Forces and potentials from energy bounds for ¹Σ⁺, ³Σ⁺ and ³Π in NB¹⁰⁺ at R = 0.3 bohr

Two electrons move in the continuum around fixed nuclei: N and B are a distance R apart, where R = 0.3. In atomic units Ĥ = h₁ + h₂ + 1/r₁₂, with h = −∇²/2 − 7/r_N − 5/r_B. Energies omit the nuclear repulsion, 35/0.3 ≈ 116.667. The point group is C∞v, of whose rotations about the z axis only multiples of 45° are used to sort the states. In each of the sectors ¹Σ⁺ (totally symmetric), ³Σ⁺ and ³Π (transforming like x), the levels are E₀ ≤ E₁ ≤ …, with each multiplet counted once. What does an enclosure of E₀ prove about the exact state?

Bounds are rounded outwards (lower ones and ρ down, upper ones up), and the factor 2λ + 2c − s is rounded up. Relative widths come from the printed numbers.

Certified lower bounds on the levels of h include −42.768 (1σ), −23.034 (2σ), −15.827 (1π), −13.541 (3σ), −9.071 (4σ), −8.132 (2π) and −7.352 (3π). Their sums bound the levels of Ĥ, as the repulsion is positive. Bazley's projection, 1/r₁₂ ≥ (Q r₁₂ Q)⁻¹ with Q spanned by the pairs of 21 orbitals, restores part of it:

sector | some low configurations without repulsion | Bazley's E₀ ≥ | Bazley's E₁ ≥
¹Σ⁺ | (1σ)² −85.536, 1σ 2σ −65.802, 1σ 3σ −56.309 | −81.565 | −62.340
³Σ⁺ | 1σ 2σ −65.802, 1σ 3σ −56.309, 1σ 4σ −51.839 | −63.393 | −54.698
³Π | 1σ 1π −58.595, 1σ 2π −50.900, 1σ 3π −50.120 | −56.560 | −49.658

A normalized ψ of K correlated Gaussians has λ = ⟨Ĥ⟩ and r = (Ĥ − λ)ψ. Even with half its kinetic energy, h is certified to stay above −68. So with T the electrons' kinetic energy and any s > 0, Ĥ + c ≥ (T + s)/2 for c = 136 + s/2. Given ρ ≤ E₁ and μ ≥ ⟨r|(Ĥ + c)⁻¹|r⟩, the weighted Temple inequality bounds λ − E₀ by ε = μ(ρ + c)/(ρ − λ). Where Bazley's bound on E₀ is closer, ε is the distance to that. The part χ of ψ orthogonal to the exact state lies above ρ and has ⟨χ|Ĥ − E₀|χ⟩ ≤ ε, so ‖χ‖² ≤ b = ε/(ρ − λ) and ⟨χ|T|χ⟩ ≤ τ = 2ε + (2λ + 2c − s)b. By hydrogen's inequality ⟨χ|1/r|χ⟩ ≤ ‖χ‖‖∇χ‖, its 1/r₁₂ is at most √(bτ), and its Σ1/r over both electrons twice that. For an operator A ≥ 0, √⟨A⟩ obeys the triangle inequality, so the exact mean lies between the two values (√⟨ψ|A|ψ⟩ ± √⟨χ|A|χ⟩)², once the larger is divided by 1 − b. Each step is rounded outwards, with μ covering the rounding of λ, and each ± has one more unit in its last digit for the rounding of the root before it.

¹Σ⁺ has ρ = −62.34, s = 20 and c = 146. Some smaller bases give:

K | λ | μ | ε | b | τ | √(T in ψ) ± √τ | exact T
32 | −81.2124 | 0.0112 | 0.0497 | 0.00264 | 0.389 | 7.003 ± 0.625 | [40, 59]
64 | −81.21617 | 0.000847 | 0.00376 | 0.000200 | 0.0295 | 7.004 ± 0.173 | [46.6, 51.6]
128 | −81.216457 | 5.50×10⁻⁵ | 0.000244 | 1.30×10⁻⁵ | 0.00192 | 7.0037 ± 0.0440 | [48.4, 49.7]

At K = 256 (44 s), λ = −81.2164735 and μ = 8.70×10⁻⁶. Rounding up, ε = 0.0000386, b = 0.0000386/18.8764735 = 2.05×10⁻⁶, τ = 2·0.0000386 + 109.57·2.05×10⁻⁶ = 0.000302 and √(bτ) = 2.49×10⁻⁵.

A | mean in ψ | its root ± √(bound in χ) | exact mean | relative width
T | 49.05137 | 7.0037 ± 0.0175 | [48.80, 49.30] | 1.0%
1/r₁₂ | 4.196786 | 2.04861 ± 0.00500 | [4.176, 4.218] | 1.0%
Σ1/r_N | 12.900909 | 3.59178 ± 0.00707 | [12.85, 12.96] | 0.85%
Σ1/r_B | 8.831653 | 2.97181 ± 0.00707 | [8.789, 8.874] | 0.96%

³Σ⁺ has ρ = −54.7, s = 50 and c = 161. Some smaller bases give:

K | λ | μ | ε | b | τ | √(T in ψ) ± √τ | exact T
32 | −63.329 | 0.0221 | 0.064 | 0.00742 | 1.21 | 7.19 ± 1.11 | [36, 70]
64 | −63.3378 | 0.00168 | 0.0207 | 0.00240 | 0.391 | 7.188 ± 0.627 | [43, 62]
128 | −63.33850 | 0.000120 | 0.00148 | 0.000172 | 0.0280 | 7.188 ± 0.169 | [49.2, 54.2]

At K = 256 (44 s), λ = −63.338543 and μ = 2.58×10⁻⁵. Rounding up, ε = 0.000318, b = 0.000318/8.638543 = 3.69×10⁻⁵, τ = 2·0.000318 + 145.33·3.69×10⁻⁵ = 0.00600 and √(bτ) = 0.000471.

A | mean in ψ | its root ± √(bound in χ) | exact mean | relative width
T | 51.66634 | 7.1879 ± 0.0776 | [50.5, 52.8] | 4.5%
1/r₁₂ | 2.42911 | 1.5586 ± 0.0219 | [2.36, 2.50] | 5.8%
Σ1/r_N | 10.37773 | 3.2214 ± 0.0308 | [10.17, 10.58] | 4.0%
Σ1/r_B | 8.95798 | 2.9930 ± 0.0308 | [8.77, 9.15] | 4.2%

³Π has ρ = −49.66, s = 50 and c = 161 (its Gaussians also reach ³Φ, which Bazley's bound puts above −48.768). Some smaller bases give:

K | λ | μ | ε | b | τ | √(T in ψ) ± √τ | exact T
32 | −56.500 | 0.00772 | 0.060 | 0.00878 | 1.52 | 6.11 ± 1.25 | [23, 55]
64 | −56.5035 | 0.00121 | 0.0197 | 0.00288 | 0.498 | 6.109 ± 0.707 | [29, 47]
128 | −56.50391 | 0.000234 | 0.00381 | 0.000557 | 0.0962 | 6.109 ± 0.312 | [33.6, 41.3]

At K = 256 (67 s), λ = −56.503994 and μ = 4.97×10⁻⁵. Rounding up, ε = 0.000809, b = 0.000809/6.843994 = 0.000119, τ = 2·0.000809 + 159.00·0.000119 = 0.0206 and √(bτ) = 0.00157.

A | mean in ψ | its root ± √(bound in χ) | exact mean | relative width
T | 37.3205 | 6.109 ± 0.145 | [35.5, 39.2] | 9.9%
1/r₁₂ | 2.04207 | 1.4290 ± 0.0398 | [1.92, 2.16] | 12%
Σ1/r_N | 8.95693 | 2.9928 ± 0.0562 | [8.62, 9.30] | 7.6%
Σ1/r_B | 6.63360 | 2.5756 ± 0.0562 | [6.34, 6.93] | 8.9%

The total energy E is E₀ ∈ [λ − ε, λ] plus the centres' own [116.6666, 116.6667]. The virial theorem gives the force on a uniform stretch, −R dE/dR = E + ⟨T⟩:

state | E | E + ⟨T⟩ | dE/dR | the frame tends to
¹Σ⁺ | [35.4500, 35.4503] | [84.2500, 84.7503] | [−282.6, −280.8] | expand
³Σ⁺ | [53.3277, 53.3282] | [103.8277, 106.1282] | [−353.8, −346.0] | expand
³Π | [60.1617, 60.1628] | [95.6617, 99.3628] | [−332, −318] | expand

The exact means are ordered (with overlapping ones in braces) as follows.
T: ³Π < ¹Σ⁺ < ³Σ⁺
1/r₁₂: ³Π < ³Σ⁺ < ¹Σ⁺
Σ1/r_N: ³Π < ³Σ⁺ < ¹Σ⁺
Σ1/r_B: ³Π < {³Σ⁺, ¹Σ⁺}